From D towards DQG, one inequality at a time: quartet AlH⁻, (5e, 5o)

The bond length is set to 1.62 Å. H is the Coulomb Hamiltonian of 5 electrons in the 5 natural orbitals of a ⁴A₂ CASSCF/cc-pVDZ solution, with 5 inner orbitals (3 a₁, 1 b₁, 1 b₂) kept full. This finite model is defined by its integrals in double precision, and its lower bounds say nothing about the continuum.

Orbitals (C2v labels; main atomic weights):
1 (a₁): σ; H 1s 54%, Al 3s 32%
2 (a₁): σ on Al; Al 3s 54%, Al 3p 37%
3 (b₁), 4 (b₂): Al 3pπ
5 (a₁): σ*; Al 3p 46%, H 1s 38%

The determinant Φ with occupations |21110⟩ and unpaired spins up lies at −242.4164 hartree. E is H's lowest quartet eigenvalue, in millihartree (mEh) from there, and −E will be called the correlation energy. Starting from the D lower bound, how much does each short violated inequality of type Q or G buy?

Energy bounds are rounded outwards (lower ones down, upper ones up). The gaps and percentages that follow come from the printed numbers, and are rounded up where marked ≤.

⟨H⟩ is linear in the one- and two-electron density matrices (the moments), so its minimum under conditions that every state obeys is a lower bound, here certified in interval arithmetic. The minimizing moments are called the optimum. With annihilators a, occupations n = a†a and their total N, ⟨B†B⟩ ≥ 0 for any linear combination B of monomials aa (D), a†a† (Q) or a†a (G). With S_z = S = 3/2, the sum rules are ⟨X(N↑ − 4)⟩ = ⟨X(N↓ − 1)⟩ = ⟨XS₊⟩ = 0 for X = 1 or a†a.

Full CI (10 ⁴A₂ functions) gives a state Ψ with the leading weights |21110⟩ 0.984, |01112⟩ 0.0075, |02111⟩ 0.0035, |11111⟩ 0.0035, |10112⟩ 0.0014 and occupations 1.973, 1.002, 1.000, 1.000, 0.025. Ψ proves E ≤ −15.9876 and is numerically exact, so a lower bound's gap to that is its own slack. D gives E ≥ −982.9, a gap of 6048% of the correlation energy, and DQG gives E ≥ −15.9877 (≤ 0.00063%, in 0.1 s). Each step below finds a few monomials that expose a violation in the last optimum, imposes the condition on all their combinations (a small block of its matrix), and minimizes again. Progress is given as a share of the way from D to DQG. Moments are uncertified, and those of the D optimum include the occupations 2.351, 2.495, 0.002, 0.002, 0.151.

Step 1. The optimum violates G on orbitals 1 [σ] and 2 [σ on Al]. For B = a†₂↑a₁↑, B†B = n₁↑(1−n₂↑) = n₁↑ − n₁↑n₂↑ has the mean 0.004 in Ψ, but −3.759 in that optimum. Then E ≥ −682.2, up by 300.7, and 31% of the way.

Step 2. The optimum violates G on orbitals 1 [σ] and 3 [Al 3pπ]. For B = a†₁↑a₃↑, B†B = (1−n₁↑)n₃↑ = n₃↑ − n₁↑n₃↑ has the mean 0.011 in Ψ, but −1.244 in that optimum. Then E ≥ −679.5, up by 2.7, and 31% of the way.

Step 3. The optimum violates G on orbitals 1 [σ] and 4 [Al 3pπ]. For B = a†₁↑a₄↑, B†B = (1−n₁↑)n₄↑ = n₄↑ − n₁↑n₄↑ has the mean 0.011 in Ψ, but −2.474 in that optimum. Then E ≥ −274.5, up by 405.0, and 73% of the way.

Step 4. The optimum violates G on orbitals 2 [σ on Al] and 4 [Al 3pπ]. For B = a†₂↑a₄↑, B†B = (1−n₂↑)n₄↑ = n₄↑ − n₂↑n₄↑ has the mean 0.004 in Ψ, but −0.617 in that optimum. Then E ≥ −274.5, with no visible gain.

Step 5. The optimum violates G on orbitals 2 [σ on Al] and 3 [Al 3pπ]. For B = a†₃↑a₂↑, B†B = n₂↑(1−n₃↑) = n₂↑ − n₂↑n₃↑ has the mean 0.001 in Ψ, but −1.518 in that optimum. Then E ≥ −274.1, up by 0.4, and 73% of the way.

Step 6. The optimum violates G on orbitals 1 [σ], 2 [σ on Al] and 4 [Al 3pπ]. Take B₁ = a†₂↑a₄↑ and B₂ = a†₁↑a₄↑.
rounded mean of | Ψ | after step 5
B₁†B₁ = (1−n₂↑)n₄↑ = n₄↑ − n₂↑n₄↑ | 0.004 | 0.000
B₂†B₂ = (1−n₁↑)n₄↑ = n₄↑ − n₁↑n₄↑ | 0.011 | 0.000
B₁†B₂ = −n₄↑a†₁↑a₂↑ | −0.006 | 0.941
In the last column B₁ has a mean square of about zero, which by Cauchy–Schwarz leaves no room for such a cross term. For B = B₁ − B₂, ⟨B†B⟩ = 0.000 + 0.000 − 2×0.941 = −1.882, against 0.027 in Ψ. Then E ≥ −273.9, up by 0.2, and 73% of the way.

Step 7. The optimum violates G on orbitals 1 [σ], 2 [σ on Al] and 3 [Al 3pπ]. Take B₁ = a†₁↑a₃↑ and B₂ = a†₂↑a₃↑.
rounded mean of | Ψ | after step 6
B₁†B₁ = (1−n₁↑)n₃↑ = n₃↑ − n₁↑n₃↑ | 0.011 | 0.000
B₂†B₂ = (1−n₂↑)n₃↑ = n₃↑ − n₂↑n₃↑ | 0.004 | −0.043
B₁†B₂ = −n₃↑a†₂↑a₁↑ | −0.006 | 0.406
The last column's −0.043 for B₂ is already impossible, and the cross term makes it worse. For B = B₁ − B₂, ⟨B†B⟩ = 0.000 − 0.043 − 2×0.406 = −0.855, against 0.027 in Ψ. Then E ≥ −272.4, up by 1.5, and 73% of the way.

Step 8. The optimum violates G on orbitals 1 [σ] and 2 [σ on Al]. For B = a†₁↑a₂↓, B†B = (1−n₁↑)n₂↓ = n₂↓ − n₁↑n₂↓ has the mean 0.003 in Ψ, but −0.320 in that optimum. Then E ≥ −236.9, up by 35.5, and 77% of the way.

Step 9. The optimum violates Q on orbitals 1 [σ] and 2 [σ on Al]. Take B₁ = a†₁↑a†₁↓ and B₂ = a†₂↑a†₂↓.
rounded mean of | Ψ | after step 8
B₁†B₁ = (1−n₁↑)(1−n₁↓) = 1 − n₁↑ − n₁↓ + n₁↑n₁↓ | 0.011 | −0.024
B₂†B₂ = (1−n₂↑)(1−n₂↓) = 1 − n₂↑ − n₂↓ + n₂↑n₂↓ | 0.001 | −0.028
B₁†B₂ = a₁↓a₁↑a†₂↑a†₂↓ = a†₂↑a†₂↓a₁↓a₁↑ | 0.000 | −0.401
The last column's −0.028 for B₂ is already impossible, and the cross term makes it worse. For B = B₁ + B₂, ⟨B†B⟩ = −0.024 − 0.028 − 2×0.401 = −0.854, against 0.012 in Ψ. Then E ≥ −184.4, up by 52.5, and 83% of the way.

Step 10. The optimum violates Q on orbitals 1 [σ], 2 [σ on Al] and 5 [σ*]. Take B₁ = a†₂↑a†₅↑ and B₂ = a†₁↑a†₂↑.
rounded mean of | Ψ | after step 9
B₁†B₁ = (1−n₂↑)(1−n₅↑) = 1 − n₂↑ − n₅↑ + n₂↑n₅↑ | 0.000 | 0.102
B₂†B₂ = (1−n₁↑)(1−n₂↑) = 1 − n₁↑ − n₂↑ + n₁↑n₂↑ | 0.000 | −0.034
B₁†B₂ = (1 − n₂↑)a†₁↑a₅↑ | 0.000 | −0.301
The last column's −0.034 for B₂ is already impossible, and the cross term makes it worse. For B = B₁ + B₂, ⟨B†B⟩ = 0.102 − 0.034 − 2×0.301 = −0.534, against 0.000 in Ψ. Then E ≥ −175.2, up by 9.2, and 84% of the way.

Some later steps, taken in the same way:
step | type | the block's lowest eigenvalue | E ≥ | of the way | gap over −E
15 | Q | −0.23 | −84.1 | 93% | 426%
20 | G | −0.18 | −58.9 | 96% | 268%
30 | G | −0.019 | −27.7 | 99% | 73%
40 | Q | −0.017 | −20.6 | 99.5% | 29%

At step 10, withdrawing the block of step 1, 2, 3, 4, 5, 6, 7, 8, 9 or 10 would cost 182.9, under 0.1, under 0.1, under 0.1, under 0.1, under 0.1, under 0.1, 11.5, 52.7 or 9.2 mEh. After step 40, the whole matrices still have an eigenvalue of −0.033 in Q and −0.034 in G.